Barta's bound for the XY model on a polyhedron of 12 triangles, 4 quadrilaterals and 4 pentagons

For 18 spins 1/2, H = Σ (−SᵢˣSⱼˣ − SᵢʸSⱼʸ) over 36 bonds: the path 1–2–…–18, 1–9, 1–10, 2–7, 3–7, 3–10, 3–17, 4–7, 5–16, 6–8, 6–15, 6–16, 8–13, 9–11, 9–13, 10–17, 12–18, 13–18, 14–18, 16–18. Bound the lowest energy E with total Sᶻ = 0, and the step from E to the lowest energy with Sᶻ = 1.

Bounds are rounded outwards (lower ones down, upper ones up) unless marked “about”, and the stars' minima are rounded down. Errors and the step's range come from the printed bounds.

Every exchange element is −1/2, though the graph has odd loops, so E ≥ min Hψ/ψ for any ψ > 0 on the 48,620 configurations with 9 spins down. If a counts antiparallel bonds, ψ = 1 has Hψ/ψ = −0.5a. As a is at most 28 and averages 36×2×9×9/(18×17) = 324/17, −14 ≤ E ≤ −9.529.

Take ψ = tᵃ with t = 1.13. Exchanging an antiparallel bond's spins adds −½t^(the change in a) to the diagonal energy. The worst configuration at 12 of the 21 values of a:
a | configurations | down spins of the worst | Hψ/ψ
28 | 4 | {2,4,6,8,9,10,12,14,16} | −½(4t⁻¹ + 12t⁻² + 12t⁻⁴) ≥ −10.149
26 | 128 | {1,3,4,6,8,10,12,14,16} | −½(5 + 4t⁻¹ + 12t⁻² + 2t⁻³ + 3t⁻⁴) ≥ −10.582
24 | 1552 | {2,3,5,8,10,11,13,14,16} | −½(12 + 4t⁻¹ + 6t⁻² + 2t⁻³) ≥ −10.813
22 | 4640 | {1,3,5,6,7,8,10,12,14} | −½(t⁴ + 2t² + 4t + 7 + 8t⁻²) ≥ −10.985
20 | 6952 | {1,3,6,7,8,10,12,14,15} | −½(3t⁴ + 2t² + 4t + 7 + 4t⁻²) ≥ −11.049
18 | 6064 | {3,6,7,8,10,11,12,14,15} | −½(3t⁴ + 6t² + 4t + 5) ≥ −11.037
17 | 4336 | {2,3,6,7,10,11,12,14,15} | −½(2t⁴ + 2t³ + 10t² + 2t + 1) ≥ −11.088
16 | 4016 | {3,6…11,14,15} | −½(5t⁴ + 2t³ + 5t² + t + 3) ≥ −10.777
14 | 1840 | {1,6…11,14,15} | −½(t⁵ + 7t⁴ + t³ + 3t² + 2) ≥ −10.265
12 | 472 | {1,5,6,8,9,10,11,15,16} | −½(4t⁶ + 4t⁴ + 4t³) ≥ −10.311
10 | 64 | {1,2,3,6…11} | −½(t⁶ + 2t⁵ + 3t⁴ + t³ + 3t²) ≥ −7.966
8 | 8 | {1,2,3,4,7…11} | −½(2t⁶ + 2t⁵ + 2t⁴ + 2t³) ≥ −6.998
The other values of a give at least −11.084, so E ≥ −11.088.

For comparison, a star of d bonds with Sᶻ = m has its lowest level at −Δ/4 − ½√((d+1)²/4 + (Δ² − 1)m²) if |m| ≤ (d − 1)/2, where Δ = 0 is the zz coupling. Its polarized states, at Δd/4, lie higher. H is half the sum of the stars of 3, 4 and 5 bonds around every site, with the minima −4/4, −½√(2.5² − 1×0.5²) and −6/4, so E ≥ ½(−8×1 − 2×1.225 − 8×1.5) = −11.225.

The eigenvector certifies −10.12906 ≤ E ≤ −10.12905. Barta's and Rayleigh's bounds, each optimized, with parameters counted after symmetry and errors relative to that upper end:
  tᵃ (1 parameter, 0.1 s): −11.085 (9.4%) and −10.060 (0.68%)
  a factor per bond (6 parameters, 0.2 s): −10.803 (6.7%) and −10.071 (0.57%)
  + pairs at distance 2 (16 parameters, 0.5 s): −10.432 (3.0%) and −10.1218 (0.072%)
  + all pairs (22 parameters, 0.6 s): −10.288 (1.6%) and −10.1274 (0.016%)
Rayleigh's best t is about 1.159, and at its unrounded value Barta's bound is about −11.7.

With 8 spins down, such functions give [−10.181, −10.001]. So by them alone the step lies between −10.181 + 10.1274 = −0.0536 and −10.001 + 10.288 = 0.287, which doesn't even show its sign. That sector's eigenvector certifies [−10.00273, −10.00272], and the two eigenvectors narrow the difference to [0.12632, 0.12634].